Density-matrix bounds for the cyanate ion (NCO⁻) as the C–O bond stretches, (8e, 8o)

The model geometry is linear, with these bond lengths in Å: C–O 1.22; C–N 1.19. From there C–O is set to r = 1, 1.22, 1.5, 1.8, 2.1, 2.4 and 3 Å, the pieces moving rigidly. At each point H is the Coulomb Hamiltonian of 8 electrons in the 8 natural orbitals of a ¹A₁ CASSCF/cc-pVDZ solution, with 7 inner orbitals (5 a₁, 1 b₁, 1 b₂) kept full. This finite model is defined by its integrals in double precision, and its lower bounds say nothing about the continuum.

Orbitals at 1.22 Å (C2v labels; main atomic weights):
1 (a₁): σ(C–O); O 2p 57%, C 2s 26%
2 (a₁): σ(C–N); N 2p 53%, C 2p 26%
3 (b₁), 4 (b₂): π(C–N); N 2p 65%, C 2p 31%
5 (b₁), 6 (b₂): π*(C–O, C–N); C 2p 51%, N 2p 35%
7 (a₁): σ*(C–O, C–N); C 2s 53%, N 2p 21%
8 (a₁): σ*(C–O, C–N); C 2p 43%, O 2p 18%, O 2s 12%, non-valence 12%

E(r) is H's lowest singlet eigenvalue, in millihartree (mEh) from −167.204 hartree. The correlation energy will mean its depth below the restricted Hartree–Fock solution of H that is reached from Φ, the closed-shell determinant of these orbitals with most weight in that state. How do the lower bounds hold up along this path, and do MP2 or coupled cluster fall below them?

Energy bounds are rounded outwards (lower ones down, upper ones up), and MP2, CCSD and CCSD(T) energies towards E. The bounds' gaps, and the percentages that follow, come from the printed numbers.

⟨H⟩ is linear in the one- and two-electron density matrices (the moments), so its minimum under conditions that every state obeys is a lower bound, here certified in interval arithmetic. The minimizing moments are called the optimum. With annihilators a, occupations n = a†a and their total N, ⟨B†B⟩ ≥ 0 for any linear combination B of monomials aa (D), a†a† (Q) or a†a (G). For aaa (T1) or a†aa (T2), the three-electron terms cancel in ⟨B†B + BB†⟩ ≥ 0. The moments are spin-invariant, and obey the sum rules ⟨X(N − 8)⟩ = ⟨XS_z⟩ = 0 for X = 1 or a†a.

Full CI gives the trial state Ψ (¹A₁), which is numerically exact, so the gaps below are the lower bounds' own slack.
r | natural occupations | weight of Φ | correlation energy | E ≤
1 Å | 2.00 1.98 1.96 1.96 0.04 0.04 0.02 0.00 | 0.95 | 107 | 3.000
1.22 Å | 1.99 1.98 1.95 1.95 0.05 0.05 0.02 0.01 | 0.94 | 126 | −126.500
1.5 Å | 1.98 1.96 1.94 1.94 0.06 0.06 0.05 0.02 | 0.92 | 151 | −88.542
1.8 Å | 1.98 1.94 1.94 1.91 0.09 0.06 0.06 0.02 | 0.89 | 169 | −29.590
2.1 Å | 1.98 1.94 1.94 1.88 0.12 0.07 0.07 0.02 | 0.87 | 172 | 16.409
2.4 Å | 1.98 1.94 1.94 1.89 0.11 0.07 0.07 0.02 | 0.88 | 166 | 51.197
3 Å | 1.98 1.97 1.94 1.94 0.06 0.06 0.03 0.02 | 0.92 | 141 | 91.181

Lower bounds, with each gap as a share of the correlation energy:
r | DQ | DQG | DQG+T1 | DQG+T1+T2
1 Å | −500 (470%) | −2.68 (5.3%) | 0.13 (2.7%) | 2.583 (0.39%)
1.22 Å | −707 (461%) | −135.73 (7.3%) | −130.52 (3.2%) | −127.095 (0.47%)
1.5 Å | −813 (480%) | −102.66 (9.3%) | −93.94 (3.6%) | −89.402 (0.57%)
1.8 Å | −871 (498%) | −47.64 (11%) | −36.14 (3.9%) | −30.695 (0.65%)
2.1 Å | −875 (518%) | −3.9 (12%) | 9.35 (4.1%) | 15.204 (0.70%)
2.4 Å | −860 (549%) | 29.9 (13%) | 44.07 (4.3%) | 49.992 (0.73%)
3 Å | −734 (585%) | 74.92 (12%) | 85.61 (4.0%) | 90.299 (0.63%)
mean seconds | 0.09 | 0.2 | 0.4 | 2.1

Next is the DQG optimum, uncertified. An eigenvalue is the least value of a condition's mean square over B with coefficients of norm 1 (– if above −10⁻⁵).
r | DQG gap | largest difference from Ψ's occupations | T1 eigenvalue | T2 eigenvalue | gap closed by T1
1 Å | 5.68 | 0.0033 | −0.0033 | −0.0041 | 49%
1.22 Å | 9.23 | 0.0055 | −0.0050 | −0.0065 | 56%
1.5 Å | 14.118 | 0.0092 | −0.0079 | −0.011 | 62%
1.8 Å | 18.05 | 0.012 | −0.011 | −0.016 | 64%
2.1 Å | 20.309 | 0.015 | −0.013 | −0.018 | 65%
2.4 Å | 21.297 | 0.016 | −0.013 | −0.019 | 67%
3 Å | 16.261 | 0.014 | −0.010 | −0.014 | 66%

At 1.22 Å, Ψ has the leading weights |22220000⟩ 0.939, |22111100⟩ 0.015, |22022000⟩ 0.010 (digits are occupations of that point's natural orbitals, in order). The DQG optimum violates T2, for example on orbitals 1 [σ(C–O)], 3 [π(C–N)] and 7, 8 [σ*(C–O, C–N)]. Take B₁ = a†₃↓a₇↑a₁↑ and B₂ = a†₃↓a₈↑a₁↑ (braces are anticommutators).
rounded mean of | Ψ | DQG
{B₁†, B₁} = n₁↑(1−n₃↓)n₇↑ + (1−n₁↑)n₃↓(1−n₇↑) = n₃↓ − n₁↑n₃↓ + n₁↑n₇↑ − n₃↓n₇↑ | 0.0060 | 0.0048
{B₂†, B₂} = n₁↑(1−n₃↓)n₈↑ + (1−n₁↑)n₃↓(1−n₈↑) | 0.0029 | 0.0001
{B₁†, B₂} = [n₁↑(1−n₃↓) − (1−n₁↑)n₃↓]a†₇↑a₈↑ = (n₁↑ − n₃↓)a†₇↑a₈↑ | −0.0032 | −0.0029
In the last column the cross term's size exceeds the Cauchy–Schwarz limit √(0.0048×0.0001) = 0.0007. For B = B₁ + 2B₂, ⟨B†B + BB†⟩ = 0.0048 + 4×0.0001 − 4×0.0029 = −0.0064, against 0.0048 in Ψ. Alone, this 2×2 block gives E ≥ −135.68, closing 0.5% of the gap.

That optimum also violates T1, for example on orbitals 1 [σ(C–O)], 5 [π*(C–O, C–N)] and 7, 8 [σ*(C–O, C–N)]. Take B₁ = a₇↑a₅↓a₁↑ and B₂ = a₈↑a₅↓a₁↑.
rounded mean of | Ψ | DQG
{B₁†, B₁} = n₁↑n₅↓n₇↑ + (1−n₁↑)(1−n₅↓)(1−n₇↑) = 1 − n₁↑ − n₅↓ − n₇↑ + n₁↑n₅↓ + n₁↑n₇↑ + n₅↓n₇↑ | 0.0062 | 0.0048
{B₂†, B₂} = n₁↑n₅↓n₈↑ + (1−n₁↑)(1−n₅↓)(1−n₈↑) | 0.0030 | −0.0003
{B₁†, B₂} = [n₁↑n₅↓ − (1−n₁↑)(1−n₅↓)]a†₇↑a₈↑ = −(1 − n₁↑ − n₅↓)a†₇↑a₈↑ | −0.0032 | −0.0024
The last column's −0.0003 for B₂ is already impossible, and the cross term makes it worse. For B = B₁ + 2B₂, ⟨B†B + BB†⟩ = 0.0048 − 4×0.0003 − 4×0.0024 = −0.0060, against 0.0054 in Ψ. Alone, this 2×2 block gives E ≥ −135.69, closing 0.4% of the gap.

At 2.4 Å, where the DQG gap is largest in mEh, Ψ has the leading weights |22220000⟩ 0.876, |22202000⟩ 0.046, |21120110⟩ 0.017. The DQG optimum violates T2, for example on orbitals 2 [π(C–N)], 4 [σ(C–O)], 5 [σ*(C–O)] and 6 [π*(C–N)]. Take B₁ = a†₄↓a₅↓a₂↑ and B₂ = a†₄↓a₆↓a₄↑.
rounded mean of | Ψ | DQG
{B₁†, B₁} = n₂↑(1−n₄↓)n₅↓ + (1−n₂↑)n₄↓(1−n₅↓) = n₄↓ − n₂↑n₄↓ + n₂↑n₅↓ − n₄↓n₅↓ | 0.0763 | 0.0737
{B₂†, B₂} = n₄↑(1−n₄↓)n₆↓ + (1−n₄↑)n₄↓(1−n₆↓) | 0.0068 | 0.0009
{B₁†, B₂} = [(1−n₄↓) + n₄↓]a†₂↑a†₅↓a₆↓a₄↑ = a†₂↑a†₅↓a₆↓a₄↑ | −0.0130 | −0.0184
In the last column the cross term's size exceeds the Cauchy–Schwarz limit √(0.0737×0.0009) = 0.0081. For B = B₁ + 3B₂, ⟨B†B + BB†⟩ = 0.0737 + 9×0.0009 − 6×0.0184 = −0.0286, against 0.0595 in Ψ. Alone, this 2×2 block gains next to nothing.

That optimum also violates T1, for example on orbitals 2 [π(C–N)], 4 [σ(C–O)], 5 [σ*(C–O)] and 6 [π*(C–N)]. Take B₁ = a₅↓a₅↑a₂↑ and B₂ = a₆↓a₅↑a₄↑.
rounded mean of | Ψ | DQG
{B₁†, B₁} = n₂↑n₅↑n₅↓ + (1−n₂↑)(1−n₅↑)(1−n₅↓) = 1 − n₂↑ − n₅↑ − n₅↓ + n₂↑n₅↑ + n₂↑n₅↓ + n₅↑n₅↓ | 0.0751 | 0.0712
{B₂†, B₂} = n₄↑n₅↑n₆↓ + (1−n₄↑)(1−n₅↑)(1−n₆↓) | 0.0064 | 0.0012
{B₁†, B₂} = [n₅↑ + (1−n₅↑)]a†₂↑a†₅↓a₆↓a₄↑ = a†₂↑a†₅↓a₆↓a₄↑ | −0.0130 | −0.0184
In the last column the cross term's size exceeds the Cauchy–Schwarz limit √(0.0712×0.0012) = 0.0092. For B = B₁ + 3B₂, ⟨B†B + BB†⟩ = 0.0712 + 9×0.0012 − 6×0.0184 = −0.0284, against 0.0547 in Ψ. Alone, this 2×2 block gains next to nothing.

At 3 Å, Ψ has the leading weights |22220000⟩ 0.920, |22111100⟩ 0.017, |22200200⟩ 0.013. The DQG optimum violates T1, for example on orbitals 1 [σ(C–N)], 2 [σ on C], 7 [partly outer σ] and 8 [σ*(C–N)]. Take B₁ = a₈↑a₇↓a₁↑ and B₂ = a₈↑a₇↓a₂↑.
rounded mean of | Ψ | DQG
{B₁†, B₁} = n₁↑n₇↓n₈↑ + (1−n₁↑)(1−n₇↓)(1−n₈↑) = 1 − n₁↑ − n₇↓ − n₈↑ + n₁↑n₇↓ + n₁↑n₈↑ + n₇↓n₈↑ | 0.0019 | 0.0019
{B₂†, B₂} = n₂↑n₇↓n₈↑ + (1−n₂↑)(1−n₇↓)(1−n₈↑) | 0.0040 | 0.0001
{B₁†, B₂} = [n₇↓n₈↑ − (1−n₇↓)(1−n₈↑)]a†₁↑a₂↑ = −(1 − n₇↓ − n₈↑)a†₁↑a₂↑ | −0.0021 | −0.0031
In the last column the cross term's size exceeds the Cauchy–Schwarz limit √(0.0019×0.0001) = 0.0004. For B = B₁ + B₂, ⟨B†B + BB†⟩ = 0.0019 + 0.0001 − 2×0.0031 = −0.0042, against 0.0017 in Ψ. Alone, this 2×2 block, the better of two tried, gives E ≥ 75.11, closing 1.2% of the gap.

MP2, CCSD (iterated from the CISD amplitudes) and CCSD(T) are floating-point values for the same H, on the restricted Hartree–Fock solution that Φ relaxes to.
r | HOMO–LUMO gap (hartree) | MP2 | CCSD | CCSD(T)
1 Å | 0.92 | 8.8 | 3.93 | 3.70
1.22 Å | 0.88 | −117.7 | −125.17 | −125.55
1.5 Å | 0.85 | −74.3 | −86.56 | −87.30
1.8 Å | 0.69 | −10.3 | −26.9 | −28.19
2.1 Å | 0.59 | 36.0 | 19.7 | 17.80
2.4 Å | 0.53 | 67.4 | 54.8 | 52.57
3 Å | 0.78 | 96.0 | 93.6 | 92.61
All the values shown lie above the upper bounds, and so above E.

One point's lower bound and another's upper bound enclose E(3 Å) − E(1.22 Å), which the trial energies put at 217.681.
conditions | at least | at most | width over that
DQG | 74.92 − (−126.500) = 201.42 | 91.181 − (−135.73) = 226.911 | 12%
DQG+T1 | 85.61 − (−126.500) = 212.11 | 91.181 − (−130.52) = 221.701 | 4.4%
DQG+T1+T2 | 90.299 − (−126.500) = 216.799 | 91.181 − (−127.095) = 218.276 | 0.68%
DQG proves that 1.22 Å is the lowest of these points in this orbital space, whereas DQ cannot rule out 1 Å, 1.5 Å, 1.8 Å, 2.1 Å, 2.4 Å or 3 Å.